Choosing N-representability conditions beyond P, Q and G: 8 electrons in 6 orbitals of the anion C=C=[N-]

The anion C₂H₂N⁻ (SMILES C=C=[N-], with its heavy atoms numbered from the left). Its heavy atoms lie in the xy plane. Bond lengths in Å: C1–C2 1.35; C2–N 1.18. We keep 8 electrons in 6 localized RHF/6-31G orbitals, and freeze the other 14. Filled in the mean field: 1 = sp(N), 2 = πz(C2–N), 3 = π(C2–N), 4 = π(C1–C2). Empty: 5 = πz*(C2–N), 6 = π*(C1–C2–N).

H = Σ h_pq E_pq + ½ Σ (pq|rs)(E_pq E_rs − δ_qr E_ps), where E_pq = a_p†a_q + b_p†b_q, and a and b annihilate up and down electrons. Our bounds are for this finite model, defined by these rounded integrals, with h_pq = h_qp, (pq|rs) = (qp|rs) = (rs|pq) and all others zero. Repulsion integrals under 2 were replaced by their mean field. All energies are in millihartree.
h11 = −3381, h22 = −3078, h33 = −3165, h44 = −2031, h55 = −2783, h66 = −2500, h13 = −1, h14 = −2, h16 = 1, h25 = 324, h34 = −69, h36 = −287, h46 = 337
(11|11) = 745, (11|22) = 466, (11|33) = 523, (11|44) = 202, (11|55) = 493, (11|66) = 407, (22|22) = 504, (22|33) = 473, (22|44) = 273, (22|55) = 517, (22|66) = 441, (33|33) = 542, (33|44) = 259, (33|55) = 487, (33|66) = 464, (44|44) = 484, (44|55) = 299, (44|66) = 365, (55|55) = 557, (55|66) = 476, (66|66) = 503
(12|12) = 42, (13|13) = 58, (14|14) = 3, (15|15) = 57, (16|16) = 37, (23|23) = 21, (24|24) = 3, (25|25) = 154, (26|26) = 13, (34|34) = 15, (35|35) = 16, (36|36) = 121, (45|45) = 4, (46|46) = 76, (56|56) = 19
(11|16) = −3, (11|25) = −166, (11|34) = −32, (11|36) = 155, (11|46) = −74, (22|25) = −29, (22|34) = 9, (22|36) = 27, (22|46) = −73, (33|25) = −66, (33|34) = −4, (33|36) = 75, (33|46) = −84, (44|16) = 2, (44|25) = 60, (44|34) = 11, (44|36) = −61, (44|46) = 72, (55|25) = −19, (55|34) = 12, (55|36) = 23, (55|46) = −76, (66|16) = 3, (66|25) = 24, (66|34) = 22, (66|36) = −22, (66|46) = −55
(12|15) = −46, (13|14) = −13, (13|16) = 44, (13|36) = 2, (14|16) = −11, (23|35) = −7, (23|45) = 6, (23|56) = −17, (24|26) = −5, (24|35) = 5, (24|45) = 2, (24|56) = −3, (25|34) = 34, (25|36) = −110, (25|46) = 2, (26|35) = −13, (26|45) = −3, (26|56) = 4, (34|36) = −37, (34|46) = −14, (35|56) = 2, (36|46) = −3, (45|56) = −7

How cheaply can we bound the energy E of the lowest singlet to within 0.2? The variational 2-RDM (two-electron reduced density matrix) lower bound, or bootstrap, is a semidefinite program. Its unknowns are the one- and two-body moments (expectation values), and it minimizes ⟨H⟩ under conditions that the true state meets. The moments that it finds, the minimizer, need not be those of any state. They can be taken real, and averaged over spin rotations and the changes of orbitals' signs that leave H unchanged. We start with the sum rules ⟨N⟩ = 8, ⟨E_pq N⟩ = 8⟨E_pq⟩ and ⟨S²⟩ = 0, and with ⟨O†O⟩ ≥ 0 for every O that removes two electrons (the P condition), adds two (Q) or moves one (G). At each step we try further conditions, going on to larger ones, up to a limit, if none gains much. We shortlist them by their results, and from that list keep the cheapest that meets the target, or else the cheapest that gains at least three quarters as much as the best.

For orbital 1, say, n1 = E11, m1 = 2 − n1, S1 is its spin, and z1, s1 and d1 project on zero, single and double occupation. A configuration lists the number of electrons in each orbital. The upper bound comes from a trial state, here the lowest singlet eigenvector, at −12605.721. Its main configurations, with their weights rounded down, are 222200 94.4%, 211211 2.0%, 202220 1.6%, 220202 0.84%, 222002 0.42%, 221201 0.20%. Numbers are computed in floating point unless they are called proved. Proved bounds are rounded outwards. Unproved energies and gains can be off by 1 in their last digit, as we round them so that they add up. Working uses the printed numbers, an expectation value given without working uses the unrounded moments, and a 0 may be a small number rounded.

Step 1. P, Q and G give −12608.653, which leaves a gap of 2.932. We show a few of the moments, rounded, in units of 10⁻⁴. We mostly pick ones that differ a lot from the trial state's, or that a test below depends on.
moment | meaning | trial state | minimizer
z4 | π(C1–C2) empty | 44 | 53
m2n5 | holes in πz(C2–N) times electrons in πz*(C2–N) | 914 | 1032
m3m4 | holes in π(C2–N) times holes in π(C1–C2) | 5 | 70
m4n5 | holes in π(C1–C2) times electrons in πz*(C2–N) | 8 | 114
S2·S3 | spin correlation of πz(C2–N) and π(C2–N) | −49 | −85
S4·S5 | spin correlation of π(C1–C2) and πz*(C2–N) | −1 | −11
E62E53 | electrons from πz(C2–N) to π*(C1–C2–N) and from π(C2–N) to πz*(C2–N) | −739 | −528
Against the trial state, the minimizer changes the terms of H that move no electrons by +5.81. Among the others, it saves most on moving two electrons from πz(C2–N) and π(C2–N) to πz*(C2–N) and π*(C1–C2–N) (−4.23), then a pair from πz(C2–N) to πz*(C2–N) (−1.98).
With K = n5 + n6 electrons excited, ⟨K(K − 1)⟩/⟨K⟩ would be 1 for double excitations alone. It is 1.05 in the trial state and 1.25 in the minimizer, whose excitations come in larger bunches.

Erdahl's T1 condition is ⟨O†O + OO†⟩ ≥ 0 for any sum O of products of three annihilators. The three-body terms cancel. T2 is like T1, but for products of a creator followed by two annihilators. The negative eigenvalues of the whole T1 matrix, over spin orbitals, add up to −276 in those units, with most weight on products of the orbitals 456 (17%), 366 (16%), 346 (9%) and 356 (8%). Those of T2 add up to −2724, led by 4†36 (5%), 3†45 (4%), 2†36 (3%) and 3†25 (3%).

To find the numbered tests, we scan thousands of simple inequalities at the minimizer, and pick a few that it breaks, favouring short ones with a large estimated gain. For contrast, we sometimes add one that it meets.

(1) An odd number of electrons in πz(C2–N), π(C2–N) and πz*(C2–N) leaves a net spin. With Y = m2 − m3 − n5 + 1 and T = S2 + S3 + S5, Y + 2Tz is odd, so its square is at least 1, and averaging over rotations gives 3Y² + 4T² ≥ 3.
⟨Y²⟩ = ⟨1 + 3 m2 − m3 − n5 + 2 z2 + 2 z3 + 2 d5 − 2 m2m3 − 2 m2n5 + 2 m3n5⟩ = 10000 + 3(613) − 464 − 680 + 2(192) + 2(106) + 2(228) − 2(259) − 2(1032) + 2(287) = 9739
⟨T²⟩ = ⟨¾ s2 + ¾ s3 + ¾ s5 + 2 S2·S3 + 2 S2·S5 + 2 S3·S5⟩ = ¾(228) + ¾(251) + ¾(223) + 2(−85) + 2(−144) + 2(48) = 164.5
⟨3Y² + 4T² − 3⟩ = 3(9739) + 4(164.5) − 30000 = −125, which is impossible. The trial state gives 99. Mixing in 125/224 ≈ 56% of the trial state would repair it, so alone it can close at most that much of the gap.

(2) The spin of πz*(C2–N) can couple to π(C1–C2) only while that holds one electron, and S4·S5 is −¾ in a singlet and ¼ in a triplet. So S4·S5 ≥ −¾ s4.
⟨¾ s4 + S4·S5⟩ = ¾(8) + (−11) = −5, which is impossible. The trial state gives 4.7.

(3) An orbital that is empty or doubly occupied acts as a spin ½ (Anderson's pseudospin), which adding a pair flips. W = ¼[(n3 − 1)(n4 − 1) + (E34² + E43²)] is a product of the pseudospins of π(C2–N) and π(C1–C2). It is ¼ or −¾ if neither is singly occupied, and otherwise 0. So W ≤ ¼(1 − s3).
⟨¼(1 − s3) − W⟩ = ⟨¼ m4 + ½ z3 − ¼ m3m4 − ½ E43²⟩ = ¼(113) + ½(106) − ¼(70) − ½(141) = −6.75, which is impossible. The trial state gives 8.6. So alone it can close at most 6.75/15.35 ≈ 44% of the gap.

Braces limit O to some orbitals. Three sets in braces give the orbitals for each of O's three factors. Doublet or quartet limits O to that spin. We can ask that a few orbitals have a positive reduced density matrix, with only the electron numbers and spins that the other orbitals can complete. Its higher moments are new unknowns, shared with any other condition on those orbitals.
A condition's cost is its number of Lagrange multipliers: one for an equation or inequality, and r(r + 1)/2 for each spin block with r rows, which makes 2034 for P, Q and G. Its least eigenvalue is that of its matrix at the current minimizer, in the moments' units, with a row for each distinct product of operators. Its gain is the rise in the bound when we add it and solve again. A density matrix has a row for each allowed state. Higher moments are chosen to make the least eigenvalue as large as possible, even where kept conditions share them.
To search for good orbitals for a type of condition, we estimate the gains of many choices, solve with up to three of the most promising, and list the best. Other candidates may just take the orbitals of a numbered test. In all we solve with 20 conditions, and list 10.
condition | cost | least eigenvalue | gain
(3) alone | 1 | – | 0.038
(1) alone | 1 | – | 0.026
density matrix of {4,5} | 15 | −0.82 | 0.011
density matrix of {3,4} | 15 | −6.1 | 0.158
T2 on {3,4} | 39 | −6.0 | 0.022
quartet T2 on {3,4,6} | 45 | −15 | 0.150
(1) for every choice of orbitals | 60 | – | 0.033
density matrix of {3,4,6} | 91 | −3.1 | 0.381
T1 on {4,6}{2,4,6}{3,4,5} | 259 | −25 | 0.242
T2 on {3,4,6}†{2,5}{3,4} | 378 | −25 | 0.390
We keep the density matrix of {3,4,6}, and the gap falls to 2.551.

Step 2.
moment | meaning | trial state | minimizer
n5 | electrons in πz*(C2–N) | 594 | 657
n5n6 | electrons in πz*(C2–N) times electrons in π*(C1–C2–N) | 244 | 321
S2·S3 | spin correlation of πz(C2–N) and π(C2–N) | −49 | −70
E23E65 | electrons from π(C2–N) to πz(C2–N) and from πz*(C2–N) to π*(C1–C2–N) | 437 | 525
E52E63 | electrons from πz(C2–N) to πz*(C2–N) and from π(C2–N) to π*(C1–C2–N) | 2719 | 2886

The negative eigenvalues of T1 add up to −125, led by 255 (16%), 256 (13%), 355 (10%) and 366 (9%). Those of T2 add up to −1379, led by 2†25 (4%), 6†56 (4%), 2†35 (3%) and 3†26 (3%).

(4) This tests the amplitude for moving two electrons from π(C2–N) and πz*(C2–N) to πz(C2–N) and π*(C1–C2–N) with the T2 operators u = E26a4, v = E56a4 and w = E23a4, writing (u,v) for ⟨u†v + vu†⟩.
(u,u) = ⟨m4 − ½ m2m4 + ½ m2n6 − ½ m4n6 − 2 S2·S6⟩ = 104 − ½(30) + ½(283) − ½(205) − 2(53) = 22
(v,v) = ⟨n6 + ½ m4n5 − ½ m4n6 − ½ n5n6 − 2 S5·S6⟩ = 563 + ½(45) − ½(205) − ½(321) − 2(−69) = 460.5
(w,w) = ⟨m2 − ½ m2m3 − ½ m2m4 + ½ m3m4 − 2 S2·S3⟩ = 605 − ½(257) − ½(30) + ½(6) − 2(−70) = 604.5
(u,v) = ⟨½ E52m4 + E62E56⟩ = ½(11) + 51 = 56.5
(u,w) = ⟨−½ E63m4 + E62E23⟩ = −½(1) + 22 = 21.5
(v,w) = ⟨E23E65⟩ = 525
For O = 5u − 5v + 4w, (O,O) = 25(22) + 25(460.5) + 16(604.5) − 50(56.5) + 40(21.5) − 40(525) = −1230.5, which is impossible. The trial state gives 1073. So alone it can close at most 1230.5/2303.5 ≈ 53% of the gap.

We solve with 14 conditions, and list 8.
condition | cost | least eigenvalue | gain
(4) alone | 1 | – | 0.068
(4) with any coefficients | 6 | −18 | 0.072
density matrix of {2,3,5} | 91 | −0.95 | 0.221
T1 on {5}{2,5,6}{3,4,6} | 120 | −2.8 | 0.003
T2 on {2,3,4,5,6}†{2}{5,6} | 265 | −7.1 | 0.147
quartet T2 on {2,3,5,6} | 300 | −14 | 0.533
T2 on {3,4,6}†{2,5}{3,4} | 378 | −10 | 0.084
T2 on {2,3,5} | 423 | −7.7 | 0.089
We keep quartet T2 on {2,3,5,6}, and the gap falls to 2.018.

Step 3.
moment | meaning | trial state | minimizer
n5 | electrons in πz*(C2–N) | 594 | 646
z1 | sp(N) empty | 19 | 22
m4n5 | holes in π(C1–C2) times electrons in πz*(C2–N) | 8 | 50
E41E13 | electrons from sp(N) to π(C1–C2) and from π(C2–N) to sp(N) | 0 | −10
E52E63 | electrons from πz(C2–N) to πz*(C2–N) and from π(C2–N) to π*(C1–C2–N) | 2719 | 2898

The negative eigenvalues of T1 add up to −82, led by 255 (13%), 366 (13%), 466 (11%) and 456 (9%). Those of T2 add up to −1084, led by 4†15 (3%), 4†45 (3%), 2†25 (3%) and 3†15 (3%).

T2′ extends T2 by letting each of its two squares add its own single annihilators, on any of the same orbitals, to O.
(5) This tests the amplitude for moving an electron from π(C2–N) to π(C1–C2) with the T2′ operators u = a1E13, v = a1E14, w = m1a3 and x = m1a4.
(u,u) = ⟨m1 − z1 − 2 S1·S3⟩ = 20
(v,v) = ⟨m1 − z1 − 2 S1·S4⟩ = 22
(w,w) = ⟨m1 + 2 z1⟩ = 86
(x,x) = ⟨m1 + 2 z1⟩ = 86
(u,v) = ⟨−½ E43m1 + E41E13⟩ = −2
(u,w) = ⟨½ m1 + z1⟩ = 43
(u,x) = 0
(v,w) = 0
(v,x) = ⟨½ m1 + z1⟩ = 43
(w,x) = 0
For O = 6u + 4v − 3w − 2x, (O,O) = 36(20) + 16(22) + 9(86) + 4(86) + 48(−2) − 36(43) − 24(0) − 24(0) − 16(43) + 12(0) = −142, which is impossible. The trial state gives 0.1.

(6) X = n6 − m3 − m4, the electrons in π(C2–N), π(C1–C2) and π*(C1–C2–N) less 4, takes integer values, so X² ≥ X.
⟨X⟩ = ⟨n6 − m3 − m4⟩ = 556 − 451 − 105 = 0
⟨X²⟩ = ⟨m3 + m4 + n6 + 2 z3 + 2 z4 + 2 d6 + 2 m3m4 − 2 m3n6 − 2 m4n6⟩ = 451 + 105 + 556 + 2(100) + 2(47) + 2(154) + 2(9) − 2(653) − 2(206) = 14
⟨½X(X − 1)⟩ = ½(14) − ½(0) = 7, so it holds. The trial state gives 13.7.

We solve with 28 conditions, and list 12. From a long list like this one we also drop some at random, but never the best of all.
condition | cost | least eigenvalue | gain
(6) alone | 1 | – | 0.000
(5) with any coefficients | 10 | −2.4 | 0.009
quartet T2 on {1,3,4} | 45 | −1.7 | 0.007
density matrix of {3,4,5} | 91 | −0.81 | 0.044
T1 on {2,5}{3,4,6}{3,4,6} | 192 | −5.7 | 0.032
density matrices of {1,3,4}, {1,3,5}, {1,3,6} and {3,4,5} | 364 | −0.81 | 0.126
T2 on {3,4,6}†{2,5}{3,4} | 378 | −11 | 0.090
density matrix of {2,3,5,6} | 507 | −0.68 | 0.781
T2′ on {3,6}†{2,5}{3,4,6} | 673 | −7.5 | 0.111
T1 on {3,4,5}{2,3,5,6}{2,4,5,6} | 796 | −8.4 | 0.083
density matrices of {2,3,5,6} and {3,4,5,6} | 1014 | −0.97 | 1.122
T2 on {3,4,6}†{2,5}{1,3,4,6} | 1476 | −13 | 0.161
We keep the density matrices of {2,3,5,6} and {3,4,5,6}, and the gap falls to 0.896.

Step 4. The unit is now 10⁻⁵.
moment | meaning | trial state | minimizer
n5 | electrons in πz*(C2–N) | 5941 | 6140
n6 | electrons in π*(C1–C2–N) | 5215 | 5434
z1 | sp(N) empty | 187 | 218
S1·S5 | spin correlation of sp(N) and πz*(C2–N) | 0 | −17
E52² | a pair from πz(C2–N) to πz*(C2–N) | −25761 | −26151
Against the trial state, the minimizer changes the terms of H that move no electrons by +2.30. Among the others, it saves most on moving a pair from πz(C2–N) to πz*(C2–N) (−0.60), then two electrons from πz(C2–N) and π(C2–N) to πz*(C2–N) and π*(C1–C2–N) (−0.59), then an electron from πz(C2–N) to πz*(C2–N) (−0.47).

The negative eigenvalues of T1 add up to −155, led by 255 (49%), 366 (15%), 256 (13%) and 355 (9%). Those of T2 add up to −3011, led by 4†15 (6%), 2†25 (5%), 5†25 (3%) and 4†45 (3%).

(7) W = S1·S5 − S1·S4 vanishes unless sp(N) has an unpaired electron. If only orbital 5 has one too, W ≥ −¾, and if only 4 has, W ≥ −¼. If both have, W is 0 in the quartet and ±½√3 in the doublets. So, rounding down, W ≥ −⅞ s1.
⟨⅞ s1 + S1·S5 − S1·S4⟩ = ⅞(3) + (−17) − 6 ≈ −20.4, which is impossible. The trial state gives 0.

We solve with 17 conditions, and list 10.
condition | cost | least eigenvalue | gain
T2 on {1}†{1}{4,5} | 13 | −9.9 | 0.032
density matrix of {1,4,5} | 91 | −1.3 | 0.035
T2′ on {1}†{1,6}{3,4,5} | 274 | −10 | 0.035
density matrices of {1,2,4}, {1,2,5}, {1,3,5} and {1,4,5} | 364 | −1.5 | 0.087
T1 on {2,5}{1,5,6}{1,3,5,6} | 396 | −32 | 0.018
density matrix of {1,2,4,5} | 507 | −1.7 | 0.143
T2 on {1,3,4,5} | 2380 | −11 | 0.036
all of T1 | 2695 | −41 | 0.046
T2 on {2,3,4,5,6}†{4,5,6}{2,3,4,6} | 6085 | −54 | 0.126
T2′ on {2,3,4,5,6}†{2,3,4,6}{2,3,4,5,6} | 9790 | −100 | 0.549
We keep T2′ on {2,3,4,5,6}†{2,3,4,6}{2,3,4,5,6}, and the gap falls to 0.347.

Step 5. The unit is now 10⁻⁴.
moment | meaning | trial state | minimizer
n6 | electrons in π*(C1–C2–N) | 521 | 532
z1 | sp(N) empty | 19 | 21
n5n6 | electrons in πz*(C2–N) times electrons in π*(C1–C2–N) | 244 | 266
E13E63 | electrons from π(C2–N) to sp(N) and from π(C2–N) to π*(C1–C2–N) | 0 | −9
E52E63 | electrons from πz(C2–N) to πz*(C2–N) and from π(C2–N) to π*(C1–C2–N) | 2719 | 2733

The negative eigenvalues of T1 add up to −14, led by 255 (35%), 366 (27%), 256 (11%) and 355 (9%). Those of T2 add up to −186, led by 1†13 (7%), 1†15 (6%), 4†15 (5%) and 1†16 (5%).

(8) This tests the amplitude for moving two electrons from π(C2–N) to sp(N) and π*(C1–C2–N) with the T2′ operators u = a1E16, v = m1a6, w = E13a3 and x = E14a4.
(u,u) = ⟨m1 − z1 − 2 S1·S6⟩ = 42 − 21 − 2(0) = 21
(v,v) = ⟨m1 + 2 z1⟩ = 42 + 2(21) = 84
(w,w) = ⟨½ m1 + z3 − ½ m1m3⟩ = ½(42) + 99 − ½(4) = 118
(x,x) = ⟨½ m1 + z4 − ½ m1m4⟩ = ½(42) + 44 − ½(3) = 63.5
(u,v) = ⟨½ m1 + z1⟩ = ½(42) + 21 = 42
(u,w) = ⟨½ E13E63⟩ = ½(−9) = −4.5
(u,x) = ⟨½ E14E64⟩ = ½(1) = 0.5
(v,w) = ⟨−½ E13E63⟩ = −½(−9) = 4.5
(v,x) = ⟨−½ E14E64⟩ = −½(1) = −0.5
(w,x) = ⟨½ E43²⟩ = ½(125) = 62.5
For O = 10u − 5v + w − x, (O,O) = 100(21) + 25(84) + 118 + 63.5 − 100(42) + 20(−4.5) − 20(0.5) − 10(4.5) + 10(−0.5) − 2(62.5) = −93.5, which is impossible. The trial state gives 53. So alone it can close at most 93.5/146.5 ≈ 64% of the gap.

condition | cost | least eigenvalue | gain
(8) alone | 1 | – | 0.002
(8) with any coefficients | 10 | −0.71 | 0.003
density matrices of {1,2,3}, {1,3,4}, {1,3,5} and {1,3,6} | 364 | −0.36 | 0.022
density matrix of {1,2,4,5} | 507 | −0.12 | 0.033
quartet T2 on {1,3,5,6}†{1,3,4,5,6}{2,3,4,5,6} | 1830 | −3.6 | 0.006
all of T1 | 2695 | −3.4 | 0.028
quartet T2 | 4095 | −4.4 | 0.017
T2 on {1,3,4,5,6} | 9150 | −3.0 | 0.009
all of T2 | 27531 | −7.0 | 0.201
We keep all of T2, and the gap falls to 0.146.

These five additions cost 38726, and meet the target. Leaving out each addition in turn would lose 0.000, 0.000, 0.248, 0.000 and 0.201. So T2′ on {2,3,4,5,6}†{2,3,4,6}{2,3,4,5,6}, the costliest that the target can spare, could now be dropped, which would save 9790 and leave a gap of 0.146. For comparison, P, Q and G would leave 2.266 with all of T1 at a cost of 2695, or 0.395 with all of T2′ at a cost of 30201.

For the conditions that we kept, the Lagrange multipliers write H as a constant plus terms with nonnegative expectation values (a sum-of-squares certificate, too long to print). Rounding them and the trial state, checking in exact arithmetic and rounding the result outwards proves −12605.868 ≤ E ≤ −12605.721.
Evaluating the certificate in the trial state shows where the remaining gap is, rounded so as to add up: 0.004 in Q, 0.039 in the density matrices of {2,3,5,6} and {3,4,5,6} and 0.103 in all of T2. The other conditions have under 0.001 each.